A Coulomb centre in an anisotropic trap

(a) A particle in three dimensions has H = p₁² + p₂² + p₃² − 1/r + y²/4 + z²/4, with ħ = 1 and momenta p₁, p₂, p₃ along x, y, z. Enclose its lowest energy E₀.
(b) As in (a), with H = p₁² + p₂² + p₃² − 1/r + x²/16 + y²/4 + z²/4.
(c) As in (a), with H = p₁² + p₂² + p₃² − 1/r + x² + y²/4 + z²/4.

Bounds are rounded outwards (lower ones down, upper ones up). Gaps and percentages come from the rounded numbers as printed.

(a) Split the coefficient of pᵢ² as sᵢ² + tᵢ². Expanding Σ‖(sᵢ∂ᵢ + κxᵢ/r)ψ‖² ≥ 0 gives Σsᵢ²pᵢ² ≥ (κ/r)Σsᵢ(1 − xᵢ²/r²) − κ², and the last sum is at least that of the two smallest sᵢ, so κ can be set to cancel the Coulomb term. The rest of each kinetic term goes to the trap, as t²p² + w²x² ≥ tw.

All of the kinetic energy: s = (1, 1, 1) needs κ = 1/(1 + 1) = 1/2, so E₀ ≥ −1/4 = −0.25.

One share for all axes: s = (4/5, 4/5, 4/5) leaves t = (3/5, 3/5, 3/5), and needs κ = 1/(4/5 + 4/5) = 5/8, so E₀ ≥ −25/64 + 3/10 + 3/10 = 67/320 > 0.209.

A radial state sees the averages over the axes, (−∇² + V) with V = r²/6 − 1/r; call the bracket's lowest level ε. Take ψ = (1 + 2r)φ with φ = e^(−3r/2), so that ψ′/φ = 1/2 − 3r. Averaging over the normalized φ², ⟨rⁿ⁺¹⟩/⟨rⁿ⟩ = (n + 3)/3, so ⟨1/r⟩ = 3/2, ⟨r⟩ = 1, ⟨r²⟩ = 4/3, ⟨r³⟩ = 20/9 and ⟨r⁴⟩ = 40/9. Then
  norm = ⟨4r² + 4r + 1⟩ = 16/3 + 4 + 1 = 31/3
  kinetic = ⟨9r² − 3r + 1/4⟩ = 12 − 3 + 1/4 = 37/4
  potential = ⟨2r⁴/3 + 2r³/3 + r²/6 − 4r − 4 − 1/r⟩ = 80/27 + 40/27 + 2/9 − 4 − 4 − 3/2 = −29/6
and ε ≤ (37/4 − 29/6)/(31/3) = 53/124 < 0.428. Hence E₀ ≤ ε ≤ 53/124 < 0.428.

So 0.209 ≤ E₀ ≤ 0.428, a gap of 27% of the kinetic energy (0.820). Numerically (uncertified) E₀ ≈ 0.3596. On the same scale the lower bounds −0.250 and 0.209 miss it by 74% and 18%, and the upper by 8.3%.

(b) All of the kinetic energy: s = (1, 1, 1) needs κ = 1/(1 + 1) = 1/2, so E₀ ≥ −1/4 = −0.25.

One share for all axes: s = (4/5, 4/5, 4/5) leaves t = (3/5, 3/5, 3/5), and needs κ = 1/(4/5 + 4/5) = 5/8, so E₀ ≥ −25/64 + 3/20 + 3/10 + 3/10 = 23/64 > 0.359.

A radial state sees the averages over the axes, (−∇² + V) with V = 3r²/16 − 1/r; call the bracket's lowest level ε. The state ψ = e^(−a²r²/2) has ⟨rⁿ⁺²⟩/⟨rⁿ⟩ = (n + 3)/(2a²) and ⟨r⟩ = 2/(√π·a), and kinetic energy 3a²/2. So ⟨−∇² + V⟩ = 3a²/2 + 9/(32a²) − 2a/√π, which has a minimum near a = 0.777, and a = 3/4 gives ε ≤ 27/32 + 1/2 − 3/(2√π) = 43/32 − 3/(2√π) < 0.498. Hence E₀ ≤ ε ≤ 43/32 − 3/(2√π) < 0.498.

So 0.359 ≤ E₀ ≤ 0.498, a gap of 15% of the kinetic energy (0.912). Numerically (uncertified) E₀ ≈ 0.4453. On the same scale the lower bounds −0.250 and 0.359 miss it by 76% and 9.5%, and the upper by 5.8%.

(c) All of the kinetic energy: s = (1, 1, 1) needs κ = 1/(1 + 1) = 1/2, so E₀ ≥ −1/4 = −0.25.

One share for all axes: s = (3/5, 3/5, 3/5) leaves t = (4/5, 4/5, 4/5), and needs κ = 1/(3/5 + 3/5) = 5/6, so E₀ ≥ −25/36 + 4/5 + 2/5 + 2/5 = 163/180 > 0.905.

A radial state sees the averages over the axes, (−∇² + V) with V = r²/2 − 1/r; call the bracket's lowest level ε. The state ψ = e^(−a²r²/2) has ⟨rⁿ⁺²⟩/⟨rⁿ⟩ = (n + 3)/(2a²) and ⟨r⟩ = 2/(√π·a), and kinetic energy 3a²/2. So ⟨−∇² + V⟩ = 3a²/2 + 3/(4a²) − 2a/√π, which has a minimum near a = 0.953, and a = 1 gives ε ≤ 3/2 + 3/4 − 2/√π = 9/4 − 2/√π < 1.122. Hence E₀ ≤ ε ≤ 9/4 − 2/√π < 1.122.

So 0.905 ≤ E₀ ≤ 1.122, a gap of 16% of the kinetic energy (1.33). Numerically (uncertified) E₀ ≈ 1.0166. On the same scale the lower bounds −0.250 and 0.905 miss it by 95% and 8.4%, and the upper by 7.9%.